Choosing moments to bound the energy of a pentagonal prism in the attractive Hubbard model

The 10 sites have one orbital each, and the 15 bonds are 1–2–3–4–5, 6–7–8–9–10, 1–5, 1–6, 2–7, 3–8, 4–9, 5–10 and 6–10. The Hamiltonian is H = −t Σ hᵢⱼ + U Σ nᵢ↑nᵢ↓, where hᵢⱼ = Σσ (c†ᵢσ cⱼσ + h.c.) hops along a bond. Here t = 1 and U = −2, so energies are in units of t.

E₀ is the lowest energy of this finite lattice model with 10 electrons. Which of 11 families of constraints raise a lower bound on it most cheaply?

Bounds are rounded outwards (lower ones down, upper ones up). Unless stated otherwise, gaps and percentages come from the printed numbers.

The one-electron levels are −3, −1.618 (twice), −1, 0.382 (twice), 0.618 (twice) and 2.618 (twice), so 10 free electrons leave an open shell, with two in the two orbitals at 0.382, at a total of −13.71. With the interaction, the best determinant found gives E₀ ≤ −18.934, and a Lanczos vector of spin 0 over 63,504 determinants gives E₀ ≤ −19.754. Their difference, 0.820, serves as the correlation energy.

A ground state makes the matrix ⟨A†B⟩ positive semidefinite for A, B in any list of operators, and has ⟨A†(Σnᵢ − 10)⟩ = 0, so the least ⟨H⟩ under these conditions is a lower bound. The first list has 1, cᵢσ, nᵢ, nᵢ↑nᵢ↓, cᵢ↑cᵢ↓, the spins Sᵢ and their adjoints. Averaging over spin rotations and the 20 permutations of the sites that preserve H leaves 32 unknown moments, and the bound is −23.709, which up to rounding is the free value plus U for five pairs. No state has the optimal moments found. They make site 1 empty, single and double with probabilities p₀ = 0.500, p₁ = 0.000 and p₂ = 0.500, for which Cauchy–Schwarz limits √(⟨h₁₂⟩² + ⟨h₁₅⟩² + ⟨h₁₆⟩²) to √(8p₁)(√p₀ + √p₂) = 0.00, yet they have √(1.171² + 1.171² + 0.400²) = 1.70.

At site 1 the equations of motion are
  [c₁↑, H] = −c₂↑ − c₅↑ − c₆↑ − 2n₁↓c₁↑,
  [n₁↓c₁↑, H] = −2n₁↓c₁↑ − (n₁↓c₂↑ − S⁻₁c₂↓ + c†₂↓c₁↑c₁↓) − (n₁↓c₅↑ − S⁻₁c₅↓ + c†₅↓c₁↑c₁↓) − (n₁↓c₆↑ − S⁻₁c₆↓ + c†₆↓c₁↑c₁↓).
They suggest some of these 11 candidates, each taken together with adjoints, spin-rotated images and i ↔ j:
- Hubbard operators: nᵢ↓cᵢ↑ on the 10 sites
- spin-flip hops: c†ᵢ↑cⱼ↓ on the 15 bonds
- triplet pairs: cᵢ↑cⱼ↑ on the 15 bonds
- spin-dressed electrons: Sᶻᵢcⱼ↑ + S⁻ᵢcⱼ↓ on the 15 bonds
- charge-dressed electrons: nᵢcⱼ↑ on the 15 bonds
- pair-dressed holes: c†ⱼ↓cᵢ↑cᵢ↓ on the 15 bonds
- spin-3/2 operators: S⁺ᵢcⱼ↓ on the 15 bonds
- electron triples: cᵢ↑cᵢ↓cⱼ↑ on the 15 bonds
- distant charge dressings: nᵢcₖ↑ on the 20 pairs i, k two bonds apart
- distant pairs: cᵢσ cₖσ′ on the 20 pairs i, k two bonds apart
- three-site density matrices: ρ ⪰ 0 on the 30 connected triples

Each round tries every candidate left. The table gives the share of the remaining gap that it closes, and in brackets the moments that it adds. Of those that close at least 2% and a third of the round's largest share, the best per added moment is kept. A row ends when its family is kept. We stop after six rounds. Figures for sets whose bounds aren't printed use unrounded values.

candidate | round 1 | round 2 | round 3 | round 4 | round 5 | round 6
Hubbard operators | 78% (10)
spin-flip hops | 32% (28) | 0% (26) | 0% (26) | 0% (24) | 0% (24) | 0.3% (19)
triplet pairs | 0% (9) | 0% (9) | 0% (9) | 0% (9) | 0% (9) | 0% (7)
spin-dressed electrons | 33% (43) | 9% (51) | 14% (81) | 7% (110) | 6% (110) | 8% (91)
charge-dressed electrons | 0% (42) | 17% (50)
pair-dressed holes | 0% (40) | 5% (50) | 57% (81)
spin-3/2 operators | 0% (37) | 0% (33) | 0% (31) | 0% (31) | 0% (31) | 0.3% (21)
electron triples | 0% (37) | 0% (33) | 0% (29) | 3% (19)
distant charge dressings | 0% (63) | 19% (72) | 21% (89) | 8% (128) | 6% (128) | 4% (125)
distant pairs | 0% (41) | 0% (39) | 0% (39) | 0% (34) | 0% (34) | 0% (34)
three-site density matrices | 43% (118) | 0% (110) | 3% (92) | 6% (73) | 4% (73)

round | added | moments | largest block | seconds for the kept set | E₀ ≥ | gap/correlation energy
1 | Hubbard operators | 42 | 6 | 0.03 | −20.616 | 105%
2 | charge-dressed electrons | 92 | 14 | 0.09 | −20.472 | 88%
3 | pair-dressed holes | 173 | 22 | 0.2 | −20.063 | 38%
4 | electron triples | 192 | 22 | 0.2 | −20.054 | 37%
5 | three-site density matrices | 265 | 22 | 0.4 | −20.043 | 35%
6 | spin-dressed electrons | 356 | 30 | 0.7 | −20.020 | 32%

The pair-dressed holes work together with the charge-dressed electrons: they raise the bound by 0.045 in round 2, but by 0.409 in round 3. Once the Hubbard operators are in, the gain from three-site density matrices falls from 1.705 to under 0.001. Leaving one family out of the final set multiplies its gap by 4.7 (Hubbard operators), 2.1 (charge-dressed electrons), 2.3 (pair-dressed holes), 1.00 (electron triples), 1.06 (three-site density matrices) and 1.09 (spin-dressed electrons).

Here are some uncertified moments of the optima found, beside the symmetry-averaged trial state's. Spin correlations are left out where the energy needn't fix them yet.

moment | round 1 | round 2 | round 6 | trial state
⟨n₁↑n₁↓⟩ | 0.373 | 0.367 | 0.349 | 0.337
⟨h₁₂⟩ | 0.983 | 0.984 | 1.020 | 1.018
⟨h₁₆⟩ | 0.666 | 0.659 | 0.569 | 0.564
⟨S₁·S₂⟩ | – | – | −0.079 | −0.079
⟨S₁·S₆⟩ | – | – | −0.030 | −0.029

The mean occupations per one-electron orbital, each rounded on its own, are:

level | round 1 | round 2 | round 6 | trial state
−3.000 | 1.988 | 1.980 | 1.968 | 1.971
−1.618 | 1.965 | 1.956 | 1.947 | 1.950
−1.000 | 1.925 | 1.912 | 1.926 | 1.914
0.382 | 0.685 | 0.714 | 0.802 | 0.802
0.618 | 0.373 | 0.377 | 0.280 | 0.270
2.618 | 0.021 | 0.007 | 0.024 | 0.036

With the multipliers checked in interval arithmetic, the families kept give −20.020 ≤ E₀ ≤ −19.754. For other values of U, here is the bracket with the first list and Hubbard operators, and the share of it that one more family closes.

U | −8 | 1 | 2 | 4 | 8 | 16
E₀ ≤ | −44.280 | −11.453 | −9.508 | −6.805 | −4.154 | −2.261
E₀ ≥ | −45.835 | −11.998 | −10.616 | −8.468 | −5.835 | −3.446
spin-flip hops | 0% | 0% | 0% | 0% | 0% | 0%
triplet pairs | 0% | 0% | 0% | 0% | 0% | 0%
spin-dressed electrons | 9% | 55% | 50% | 51% | 58% | 65%
charge-dressed electrons | 22% | 6% | 6% | 8% | 12% | 14%
pair-dressed holes | 12% | 2% | 2% | 2% | 3% | 2%
spin-3/2 operators | 0% | 0% | 0% | 0% | 0% | 0%
electron triples | 0% | 0% | 0% | 0% | 0% | 0%
distant charge dressings | 12% | 10% | 7% | 4% | 2% | 0.4%
distant pairs | 0% | 0% | 0% | 0% | 0% | 0%
three-site density matrices | 0.4% | 0.3% | 0% | 0% | 0.4% | 3%